Handy–Bessis bounds for the potential 3/r + r + 0.5r² (three dimensions, ℓ = 1)

A particle in three dimensions has H = ½p² + V(r), with V = 3/r + r + 0.5r² and ħ = m = 1. Its angular momentum is ℓ = 1. Bound the lowest level of this sector, E₀.

Bounds, including derived ones, are rounded outwards (lower ones down, upper ones up). Widths and widening factors come from the printed numbers.

The reduced radial function u obeys −0.5u″ + Uu = Eu, with U = r⁻² + 3r⁻¹ + r + 0.5r², and vanishes at the origin like r². The lowest state has no node, so μₜ = ∫rᵗ Gu dr, with G = r², are the moments of a positive measure. For a test function Gh, (H − E)Gh = GR with
  R = −0.5h″ − 2r⁻¹h′ + (0.5r² + r + 3r⁻¹ − E)h.
At E = E₀, ∫GRu dr = 0. Taking h = rᵗ gives
  0.5μₜ₊₂ + μₜ₊₁ − Eμₜ + 3μₜ₋₁ − 0.5t(t + 3)μₜ₋₂ = 0
With μ₀ = 1, in terms of E, μ₁ and μ₋₁,
  μ₂ = 2E − 2μ₁ − 6μ₋₁
  μ₃ = −6 − 4E + 4μ₁ + 2Eμ₁ + 16μ₋₁
  μ₄ = 22 + 8E + 4E² − 14μ₁ − 8Eμ₁ − 32μ₋₁ − 12Eμ₋₁
  μ₅ = −44 − 40E − 16E² + 58μ₁ + 24Eμ₁ + 4E²μ₁ + 100μ₋₁ + 56Eμ₋₁

Their Hankel matrix must be positive, also when weighted by r⁻¹. For instance,
  μ₂ − μ₁² = 2E − 2μ₁ − 6μ₋₁ − μ₁² ≥ 0
  μ₁μ₃ − μ₂² = −4E² − 6μ₁ + 4Eμ₁ + 24Eμ₋₁ + 2Eμ₁² − 8μ₁μ₋₁ − 36μ₋₁² ≥ 0
Where that fails, some h has R > 0, which the integral above forbids at E₀. At E = 5.6,
  h = r² − 6r + 9.5
  h′ = 2r − 6
  h″ = 2
  R = 0.5r⁴ − 2r³ − 6.85r² + 46.1r − 76.2 + 40.5r⁻¹
R is positive for r > 0, with minimum 0.28 at r ≈ 1.40. As h > 0 too, the local energy E + R/h exceeds E, and E₀ > 5.6 (Barta).
At E = 7.3,
  h = r⁴ − 10r³ + 33r² − 34r − 5.3
  h′ = 4r³ − 30r² + 66r − 34
  h″ = 12r² − 60r + 66
  R = 0.5r⁶ − 4r⁵ − 0.8r⁴ + 92r³ − 321.55r² + 431.9r − 228.31 + 52.1r⁻¹
R is positive for r > 0, with minimum 0.14 at r ≈ 2.39. Here h changes sign at r ≈ 2.75. Kept only where h < 0, so that hR < 0, the test function is a trial state of energy below E, so E₀ < 7.3.
The table has the best bounds found as more moments are used, each with an exactly checked h. Diagonalization guides the search for E. The interval's width is relative to the first excitation energy in this sector, E₁ − E₀ ≈ 2.23.

moments up to | matrix size | E₀ | width | seconds
r² | 2 | ≥ 4.4 | — | 0.02
r⁴ | 3 | ≥ 5.75 | — | 0.03
r⁶ | 4 | [5.80, 7.0] | 0.54 | 0.04
r⁸ | 5 | [6.04, 6.32] | 0.13 | 0.05
r¹⁰ | 6 | [6.194, 6.27] | 0.034 | 0.06
r¹² | 7 | [6.195, 6.214] | 0.0085 | 0.07
r¹⁴ | 8 | [6.2050, 6.2080] | 0.0013 | 0.09
r¹⁶ | 9 | [6.20675, 6.2074] | 2.9×10⁻⁴ | 0.1
r²⁰ | 11 | [6.206843, 6.206861] | 8.1×10⁻⁶ | 0.2
r²⁴ | 13 | [6.20685337, 6.20685412] | 3.4×10⁻⁷ | 0.2
r²⁸ | 15 | [6.20685385, 6.20685388] | 1.3×10⁻⁸ | 0.3

With moments up to r¹⁰: leaving out the matrix weighted by r⁻¹ widens the interval to [5.97, 10.1], by a factor of 54. Any positive factor may multiply both the measure and the test function, which changes the recursion. With moments up to r¹⁰, and factors scaled to the diagonalized state's size:

factor | E₀ | width
exp(−0.6r) | [6.182, 6.223] | 0.018
exp(−1.6r) | [6.2024, 6.221] | 0.0083
exp(−4r) | [6.201, 6.216] | 0.0067
exp(−0.2r²) | [6.2024, 6.2097] | 0.0033
exp(−0.5r²) | [6.20685374, 6.2068582] | 2.0×10⁻⁶
exp(−r²) | ≤ 6.215 | —

With the factor exp(−0.5r²),
  R = −0.5h″ + (r − 2r⁻¹)h′ + (r + 2.5 + 3r⁻¹ − E)h
  μₜ₊₁ + [0.5(2t + 5) − E]μₜ + 3μₜ₋₁ − 0.5t(t + 3)μₜ₋₂ = 0
At E = 6.2,
  h = r⁵ + 400r⁴ − 2400r³ + 1000r² + 14000r + 9400
  h′ = 5r⁴ + 1600r³ − 7200r² + 2000r + 14000
  h″ = 20r³ + 4800r² − 14400r + 2000
  R = r⁶ + 401.3r⁵ − 2277r⁴ + 3860r³ − 500r² − 3800r + 2220 + 200r⁻¹
R is positive for r > 0, with minimum 56 at r ≈ 1.22. Also h > 0, so E₀ > 6.2.
At E = 6.225,
  h = r³ + 200r² − 900r − 340
  h′ = 3r² + 400r − 900
  h″ = 6r + 400
  R = r⁴ + 199.275r³ − 1242r² + 2703.5r − 2433.5 + 780r⁻¹
R is positive for r > 0, with minimum 2.5 at r ≈ 2.16. Here h changes sign at r ≈ 4.75, so E₀ < 6.225.

moments up to | E₀ with this factor | width | seconds
r² | ≥ 6.03 | — | 0.02
r⁴ | [6.14, 6.220] | 0.036 | 0.04
r⁶ | [6.2027, 6.20709] | 0.0020 | 0.04
r⁸ | [6.206831, 6.20705] | 9.8×10⁻⁵ | 0.05
r¹⁰ | [6.20685374, 6.2068582] | 2.0×10⁻⁶ | 0.06
r¹² | [6.20685374, 6.20685388] | 6.3×10⁻⁸ | 0.06

Together, these bounds put E₀ in [6.20685385, 6.20685388].

Perturbation theory about the Coulomb potential −3.2/r, whose lowest state is r² exp(−1.6r), multiplies that state by 1 + h₁ + h₂ + …, with
  h₁ = (11904r − 2325r² − 400r³)/3840
  h₂ = (975656853r² − 400594800r³ − 14490600r⁴ + 16320000r⁵ + 1280000r⁶)/235929600
Its partial sums, of the terms as rounded, compare with the best bounds on E₀ as follows.

order | energy term | sum | (sum − nearer bound)/(E₁ − E₀)
0 and 1 | 42927/6400 ≈ 6.707 | 6.707 | 0.22
2 | ≈ −1.457 | 5.250 | −0.43
3 | ≈ 6.784 | 12.034 | 2.6
4 | ≈ −80.293 | −68.259 | −33

Let E* be the lowest level for ℓ = 2. With test functions r³ exp(−0.5r²) h,
  R = −0.5h″ + (r − 3r⁻¹)h′ + (r + 3.5 + 3r⁻¹ − E)h
  μₜ₊₁ + [0.5(2t + 7) − E]μₜ + 3μₜ₋₁ − 0.5t(t + 5)μₜ₋₂ = 0
  μ₋₁ = (−7 + 2E − 2μ₁)/6
  μ₂ = −6.5 + E − 5.5μ₁ + Eμ₁
  μ₃ = 42.75 − 12E + E² + 27.25μ₁ − 11Eμ₁ + E²μ₁
At E = 7.06,
  h = r³ − 12r² + 34r + 40
  h′ = 3r² − 24r + 34
  h″ = 6r − 24
  R = r⁴ − 12.56r³ + 55.72r² − 95.04r + 43.6 + 18r⁻¹
R is positive for r > 0, with minimum 0.27 at r ≈ 1.74. Also h > 0, so E* > 7.06.
At E = 7.14,
  h = r³ + 1000r² − 3700r − 3000
  h′ = 3r² + 2000r − 3700
  h″ = 6r + 2000
  R = r⁴ + 999.36r³ − 5337r² + 9756r − 7180 + 2100r⁻¹
R is positive for r > 0, with minimum 43 at r ≈ 2.05. Here h changes sign at r ≈ 4.37, so E* < 7.14.
Moments up to r¹² put E* in [7.10131074, 7.10131078], and E* − E₀ in [0.89445686, 0.89445693].